A lower bound on the ³S° energy of Sn⁴⁴⁺, starting from three moments of the distance between electrons

In Sn⁴⁴⁺, N = 6 electrons move around a fixed nucleus of charge Z = 50. In atomic units their nonrelativistic Hamiltonian is H = Σ h_i + Σ 1/r_ij, with h = −½∇² − Z/r and the second sum over the 15 pairs. We bound E, the lowest energy with total spin S = 1, orbital angular momentum L = 0 and odd parity, in the continuum and not just in a basis set. H conserves those and the z components of S and L, so we fix them all. States and levels of H always mean those of this sector. Working is shown rounded, but the final bounds have been verified in interval arithmetic from the exact integrals. Bounds on E are rounded outwards, and the windows between them come from the printed numbers. Some other working uses unrounded values, so its last digits may not match, and a number printed as zero may only be small.

Shells and pairs
The levels of h are −Z²/2n², which is −1250 for the K shell (1s) and −312.5 for the L shell (2s and 2p). Call everything orthogonal to them external, or X. There h ≥ −Z²/18 = −138.9. The lowest occupation of the shells is K²L⁴, with a one-electron energy of −(3/2)Z² = −3750. Its only ³S° term comes from the configuration 1s² 2s 2p³.

The mean of any function of r₁₂ in a pair state is a combination of the direct and exchange radial integrals F^k and G^k of its k-th Legendre component. For Z = 1 these are:
integral | r₁₂ | 1/r₁₂ | 1/r₁₂²
F⁰(1s,1s) | 35/16 | 5/8 | 2/3
F⁰(1s,2s) | 1007/162 | 17/81 | 0.09007
G⁰(1s,2s) | −896/19683 | 16/729 | 512/10935
F⁰(1s,2p) | 2549/486 | 59/243 | 0.08833
G¹(1s,2p) | −896/2187 | 112/2187 | 256/3645
F⁰(2s,2s) | 2167/256 | 77/512 | 4/105
F⁰(2s,2p) | 2001/256 | 83/512 | 17/420
G¹(2s,2p) | −837/256 | 45/512 | 3/56
F⁰(2p,2p) | 1815/256 | 93/512 | 11/210
F²(2p,2p) | −165/256 | 45/512 | 2/21

They scale as 1/Z, Z and Z². Here are the pair states at Z = 50, with the mean number of pairs that the ³S° term has in each.
pair | number | integrals | ⟨r₁₂⟩ | ⟨1/r₁₂⟩ | ⟨1/r₁₂²⟩
1s² ¹S | 1 | F⁰ | 0.04375 | 31.25 | 1667
1s2s ¹S | 1/2 | F⁰ + G⁰ | 0.1234 | 11.59 | 342.2
1s2s ³S | 3/2 | F⁰ − G⁰ | 0.1252 | 9.396 | 108.1
1s2p ¹P° | 3/2 | F⁰ + (1/3)G¹ | 0.1022 | 12.99 | 279.4
1s2p ³P° | 9/2 | F⁰ − (1/3)G¹ | 0.1076 | 11.29 | 162.3
2s² ¹S | 0 | F⁰ | 0.1693 | 7.520 | 95.24
2s2p ¹P° | 2 | F⁰ + (1/3)G¹ | 0.1345 | 9.570 | 145.8
2s2p ³P° | 1 | F⁰ − (1/3)G¹ | 0.1781 | 6.641 | 56.55
2p² ¹S | 0 | F⁰ + (2/5)F² | 0.1366 | 10.84 | 226.2
2p² ³P | 3 | F⁰ − (1/5)F² | 0.1444 | 8.203 | 83.33
2p² ¹D | 0 | F⁰ + (1/25)F² | 0.1413 | 9.258 | 140.5
The pairs 2s² ¹S and 2p² ¹S have the same symmetry. The element between them, −G¹(2s,2p)/√3, is 0.03775 for r₁₂ and −2.537 for 1/r₁₂.

The upper bound
Summed over the pairs, the repulsion is 31.25 + (1/2)·11.59 + (3/2)·9.396 + (3/2)·12.99 + (9/2)·11.29 + 2·9.570 + 6.641 + 3·8.203 = 171.8, so the hydrogenic state has the energy −3578.2. With Z − q in place of Z in its orbitals, it has −(3/2)(Z² − q²) + 3.436(Z − q). That is least at q = 1.15, and gives E ≤ −3580.1. Hydrogenic orbitals with the separate charges 49.6 for 1s, 48.3 for 2s and 47.5 for 2p, made orthogonal in order of n, give E ≤ −3581.4.

A first lower bound
Bazley's inequality says that 1/r₁₂ ≥ Π(Π r₁₂ Π)⁻¹Π for any projector Π on pair states. For each pair we may choose Π according to where the other electrons are, since that commutes with everything that acts on the pair. Take Π to project on the KK, KL or LL pair states, whichever makes the number of K electrons 2. The resulting Hamiltonian conserves the occupation of the shells. With two K electrons, each pair within the K and L shells keeps a repulsion of 1/⟨r₁₂⟩. The exception is 2s² ¹S with 2p² ¹S, whose 2 × 2 matrix has to be inverted. That gives them 6.295 and 7.799, with −1.739 between them. All other pairs keep nothing.

In K²L⁴ the repulsion kept is 22.86 + (1/2)·8.103 + (3/2)·7.985 + (3/2)·9.788 + (9/2)·9.291 + 2·7.433 + 5.614 + 3·6.926 = 136.6, which gives an energy of −3613.4. In K²L³X, the K and L electrons must have spin 1/2 or 3/2. Of such terms, 1s² 2s² 2p with 1s² 2p³ ²P° keeps the least repulsion, 22.86 + 8.103 + 3·7.985 + (1/2)·9.788 + (3/2)·9.291 + 6.295 + (1/2)·7.433 + (3/2)·5.614 = 92.2 in 1s² 2s² 2p, likewise 100.8 in 1s² 2p³, and −1.4 between them. The lower eigenvalue of that matrix is 92.0. In the same way, each other occupation that occurs in the sector has a floor under its energy.
occupation | one-electron energy ≥ | lowest term | repulsion kept | floor
K²L³X | −3576.4 | 1s² 2s² 2p with 1s² 2p³ ²P° | 92.0 | −3484.4
K²L²X² | −3402.8 | 1s² 2s² with 1s² 2p² ¹S | 60.8 | −3342.0
KL⁵ | −2812.5 | – | 0 | −2812.5
KL⁴X | −2638.9 | – | 0 | −2638.9
KL³X² | −2465.3 | – | 0 | −2465.3
L⁵X | −1701.4 | – | 0 | −1701.4
L⁴X² | −1527.8 | – | 0 | −1527.8
Of the remaining occupations that symmetry doesn't rule out, K²LX³ has the lowest floor, −3190.3.
Every floor is higher, so E ≥ −3613.4.

Spending the spare energy
The other occupations have energy to spare, and we can trade it for more repulsion in the lowest one. Write V = 1/r₁₂, W = Π(Π r₁₂ Π)⁻¹Π and Q = 1 − Π. Bazley's inequality loses Δ = ΠVΠ − W. For any operator Y, expanding (1 − r₁₂Y)†V(1 − r₁₂Y) ≥ 0 gives V ≥ Y + Y† − Y†r₁₂Y. With Y = (1 − τ)W + τVΠ, that is V ≥ ΠVΠ − (1 − τ)²Δ + τ(QVΠ + ΠVQ). The last term takes the pair out of Π, and we remove it by completing a square with any κ > 0:
V ≥ ΠVΠ − (1 − τ)²Δ − τ²σ²/κ − κQ, where σ² = ΠV²Π − (ΠVΠ)².
The best τ is Δκ/(Δκ + σ²), which recovers τΔ. In return, a pair that is outside Π now attracts with strength κ. We use this only where the other electrons' shells are those of K²L⁴ less a pair in Π, with its own κ and τ for KK, KL and LL pairs, and keep Bazley's inequality elsewhere.

For example, 1s2p ³P° has Δ = 11.29 − 1/0.1076 = 2.00 and σ² = 162.3 − 11.29² = 34.9. For small κ a class of pairs recovers about κΔ²/σ². Q can be divided as well. Let a pair with both electrons external pay κ′ in place of κ. If σ′² is the share of σ² that comes from such states, then σ²/κ becomes (σ² − σ′²)/κ + σ′²/κ′. Finding σ′² takes further exact integrals, beyond the three moments. Summed over the pairs:
pairs | Δ | σ² | σ′² | Δ²/σ²
KK | 8.39 | 690 | 479 | 0.10
KL | 17.6 | 457 | 169 | 0.68
LL | 9.13 | 169 | 95.2 | 0.49

Each other occupation pays for every pair whose removal leaves the same shells as removing a pair from K²L⁴. Its spare energy, the height of its floor above −3613.4, has to cover both that payment and the gain in the bound.
occupation | spare energy | payment
K²L³X | 128.9 | 2κ_KL + 3κ_LL
K²L²X² | 271.4 | κ′_LL
KL⁵ | 800.9 | 5κ_KK + 10κ_KL
KL⁴X | 974.5 | κ_KK + 4κ_KL
KL³X² | 1148 | κ′_KL
L⁵X | 1912 | 5κ_KK
L⁴X² | 2086 | κ′_KK

The occupation with the least to spare for each payment is K²L³X. A unit of its spare energy buys at first 0.68/2 = 0.34 from KL pairs or 0.49/3 = 0.16 from LL pairs, if κ′ = κ. It pays nothing for KK pairs, so only the other occupations limit κ_KK. We optimize the prices in several forms, to two digits, and note which occupation has the least left over.
form | κ_KK | κ_KL | κ_LL | κ′_KK | κ′_KL | κ′_LL | least left over | gain
all equal | 22 | 22 | 22 | 22 | 22 | 22 | K²L³X | 14.8
only KK pairs | 150 | 0 | 0 | 150 | 0 | 0 | KL⁵ | 5.4
only KK and KL pairs | 53 | 52 | 0 | 53 | 52 | 0 | KL⁵ | 15.1
only KK and LL pairs | 150 | 0 | 39 | 150 | 0 | 39 | K²L³X | 11.6
κ′ = κ in each class | 94 | 31 | 16 | 94 | 31 | 16 | K²L³X | 18.3
all free | 93 | 31 | 14 | 2000 | 1100 | 240 | K²L³X | 23.6

The proof
KK pairs: σ²/κ is 211/93 + 479/2000 = 2.51, so take τ = 0.77 ≈ 8.39/(8.39 + 2.51). The loss is 0.23²·8.39 + 0.77²·2.51 = 1.93.
KL pairs: σ²/κ is 287/31 + 169/1100 = 9.42, so take τ = 0.65 ≈ 17.6/(17.6 + 9.42). The loss is 0.35²·17.6 + 0.65²·9.42 = 6.14.
LL pairs: σ²/κ is 73.9/14 + 95.2/240 = 5.67, so take τ = 0.62 ≈ 9.13/(9.13 + 5.67). The loss is 0.38²·9.13 + 0.62²·5.67 = 3.50.
So K²L⁴ keeps a repulsion of 171.8 − 11.6 = 160.2, for an energy of −3589.8. After paying, the lowest other floors are −3484.4 − 2·31 − 3·14 = −3588.4 for K²L³X, −2812.5 − 5·93 − 10·31 = −3587.5 for KL⁵ and −3342.0 − 240 = −3582.0 for K²L²X².

Result
−3589.8 ≤ E ≤ −3581.4. The window of 8.4 is 4.9% of the hydrogenic state's repulsion, where Bazley's inequality alone left 32.0.